A correlation in the repulsive lattice gas on a two-dimensional net with coordination 5 and 6

The infinite net has sites A, B and C in each cell (x,y). The bonds are A–A(1,0), A–B, A–B(−1,0), A–B(0,−1), B–C, B–C(−1,0), B–C(0,−1), C–C(1,0) and their translates, where a bare letter means cell 0. Each site holds n = 0 or 1 particles. The Boltzmann weight has a factor (2/5)^(nᵢnⱼ) for each bond and (3/2)^nᵢ for each site. Bound ⟨nᵢnⱼ⟩ on sites A and B(−2,0), averaged over the lattice's symmetries, in any periodic Gibbs state.

Bounds are rounded outwards (lower ones down, upper ones up), and the gaps between them come from the printed numbers.

Averaging over lattice symmetries keeps a state Gibbs. In a Gibbs state any finite set of free sites has Boltzmann probabilities given its boundary (the Dobrushin–Lanford–Ruelle equations), but the boundary's distribution is unknown. So any quantity's average lies between its least and greatest conditional mean, and terms that average to zero by symmetry may be added to it first. The tables give these conditional means, with one boundary state for each distinct row of means, and in each ⟨X⟩ is the wanted average.

Let site 0 = A be free, with the boundary 1 = A(1,0), 2 = A(−1,0), 3 = B, 4 = B(−1,0), 5 = B(0,−1). Take X = (n₁n₄ + n₂n₃)/2, Y = n₀ and V = (n₁ + n₂)/2. By symmetry ⟨Y⟩ = ⟨V⟩.
boundary | odds 0:1 | X | Y | V | X + (7/11)(Y − V)
00000 | 2:3 | 0 | 3/5 | 0 | 0.382
00001 | 5:3 | 0 | 3/8 | 0 | 0.239
00011 | 25:6 | 0 | 6/31 | 0 | 0.123
00111 | 125:12 | 0 | 12/137 | 0 | 0.056
01000 | 5:3 | 0 | 3/8 | 1/2 | −0.080
01001 | 25:6 | 0 | 6/31 | 1/2 | −0.195
01011 | 125:12 | 0 | 12/137 | 1/2 | −0.262
01100 | 25:6 | 1/2 | 6/31 | 1/2 | 0.305
01101 | 125:12 | 1/2 | 12/137 | 1/2 | 0.238
01111 | 625:24 | 1/2 | 24/649 | 1/2 | 0.205
11000 | 25:6 | 0 | 6/31 | 1 | −0.513
11001 | 125:12 | 0 | 12/137 | 1 | −0.581
11010 | 125:12 | 1/2 | 12/137 | 1 | −0.081
11011 | 625:24 | 1/2 | 24/649 | 1 | −0.113
11110 | 625:24 | 1 | 24/649 | 1 | 2764/7139
11111 | 3125:48 | 1 | 48/3173 | 1 | 0.373
X is least at 00000, 00001 and seven other rows, so ⟨X⟩ ≥ 0. X + (7/11)(Y − V) is greatest at 11110, so ⟨X⟩ ≤ 2764/7139.

Let sites 0 = A and 1 = A(1,0) be free, with the boundary 2 = A(−1,0), 3 = B, 4 = B(−1,0), 5 = B(0,−1), 6 = A(2,0), 7 = B(1,0), 8 = B(1,−1). Take X = (n₀n₇ + n₁n₄)/2, Y = n₃ and V = (n₄ + n₇)/2. By symmetry ⟨Y⟩ = ⟨V⟩.
boundary | odds 00:01:10:11 | X | Y | V | X + (1/9)(Y − V)
0000000 | 10:15:15:9 | 0 | 0 | 0 | 0
0000010 | 50:30:75:18 | 93/346 | 0 | 1/2 | 0.213
0000011 | 250:60:375:36 | 0.285 | 0 | 1/2 | 0.229
0000111 | 1250:120:1875:72 | 0.2935 | 0 | 1/2 | 0.238
0001010 | 125:75:75:18 | 93/586 | 0 | 1/2 | 0.103
0001011 | 625:150:375:36 | 0.1733 | 0 | 1/2 | 0.118
0001111 | 3125:300:1875:72 | 0.1812 | 0 | 1/2 | 0.126
0010010 | 125:75:75:18 | 93/293 | 0 | 1 | 0.206
0010011 | 625:150:375:36 | 0.252 | 0 | 1 | 0.141
0010101 | 625:150:375:36 | 93/1186 | 0 | 1/2 | 0.023
0010111 | 3125:300:1875:72 | 0.216 | 0 | 1 | 0.105
0011011 | 3125:750:750:72 | 0.175 | 0 | 1 | 0.064
0011101 | 3125:750:750:72 | 0.088 | 0 | 1/2 | 0.032
0011111 | 15625:1500:3750:144 | 0.132 | 0 | 1 | 0.021
0100000 | 125:75:75:18 | 0 | 1 | 0 | 0.111
0100010 | 625:150:375:36 | 0.173 | 1 | 1/2 | 0.229
0100011 | 3125:300:1875:72 | 0.181 | 1 | 1/2 | 0.237
0100111 | 15625:600:9375:144 | 0.184878 | 1 | 1/2 | 0.24043
0101010 | 3125:750:750:72 | 0.0875 | 1 | 1/2 | 0.143
0101011 | 15625:1500:3750:144 | 0.0926 | 1 | 1/2 | 0.148
0101111 | 78125:3000:18750:288 | 0.095 | 1 | 1/2 | 0.151
0110010 | 3125:750:750:72 | 0.175 | 1 | 1 | 0.175
0110011 | 15625:1500:3750:144 | 0.132 | 1 | 1 | 0.132
0110101 | 15625:1500:3750:144 | 0.039 | 1 | 1/2 | 0.095
0110111 | 78125:3000:18750:288 | 0.111 | 1 | 1 | 0.111
0111011 | 78125:7500:7500:288 | 0.083 | 1 | 1 | 0.083
0111101 | 78125:7500:7500:288 | 0.0417 | 1 | 1/2 | 0.097
0111111 | 390625:15000:37500:576 | 0.060 | 1 | 1 | 0.060
1001111 | 15625:1500:3750:144 | 0.093 | 0 | 1/2 | 0.037
1011111 | 78125:7500:7500:288 | 0.083 | 0 | 1 | −0.028
1101111 | 390625:15000:37500:576 | 0.0429 | 1 | 1/2 | 0.098
1111111 | 1953125:75000:75000:1152 | 0.036 | 1 | 1 | 0.036
X is least at 0000000 and 0100000, so ⟨X⟩ ≥ 0. X + (1/9)(Y − V) is greatest at 0100111, so ⟨X⟩ ≤ 0.2405.

Using every such identity gives a linear program for the boundary states' probabilities. Each row below adds one set of free sites, which replaces any that it contains. Gaps are relative to |⟨nᵢnⱼ⟩|, which is 0.084 at the Monte Carlo estimate.
region added | unknowns | ⟨nᵢnⱼ⟩ ≥ | ⟨nᵢnⱼ⟩ ≤ | gap | time
each single site | 44 | 0.000 | 0.290 | 345% | 0.02 s
A, A(1,0) | 96 | 0.023 | 0.156 | 158% | 0.02 s
B(−1,0), A | 328 | 0.040 | 0.130 | 107% | 0.1 s
B(0,−1), A | 600 | 0.041 | 0.125 | 100% | 0.3 s
A, A(1,0), A(2,0) | 800 | 0.046 | 0.115 | 82% | 0.7 s
B(−1,0), C(−1,0), A | 816 | 0.047 | 0.112 | 77% | 0.6 s
B(−1,0), C(−1,0), A, B | 832 | 0.047 | 0.110 | 75% | 0.7 s
C(−1,0), A, B, C, A(1,0) | 1,936 | 0.049 | 0.104 | 65% | 8 s

In row 4, the range is [0.000, 0.587] from one region and its own symmetries alone, [0.003, 0.198] with identities between single sites and [0.037, 0.135] with those between pairs. The largest shifts, in total variation, that each neighbour alone can cause in a site's distribution sum to as much as 6×9/40 = 1.35, so Dobrushin's criterion does not apply. With the weight (2/5)^(nᵢnⱼ) changed to w^(nᵢnⱼ), row 4 gives [0.010, 0.101] at w = 1/6, [0.019, 0.107] at w = 1/4, [0.095, 0.162] at w = 3/5 and [0.162, 0.208] at w = 3/4.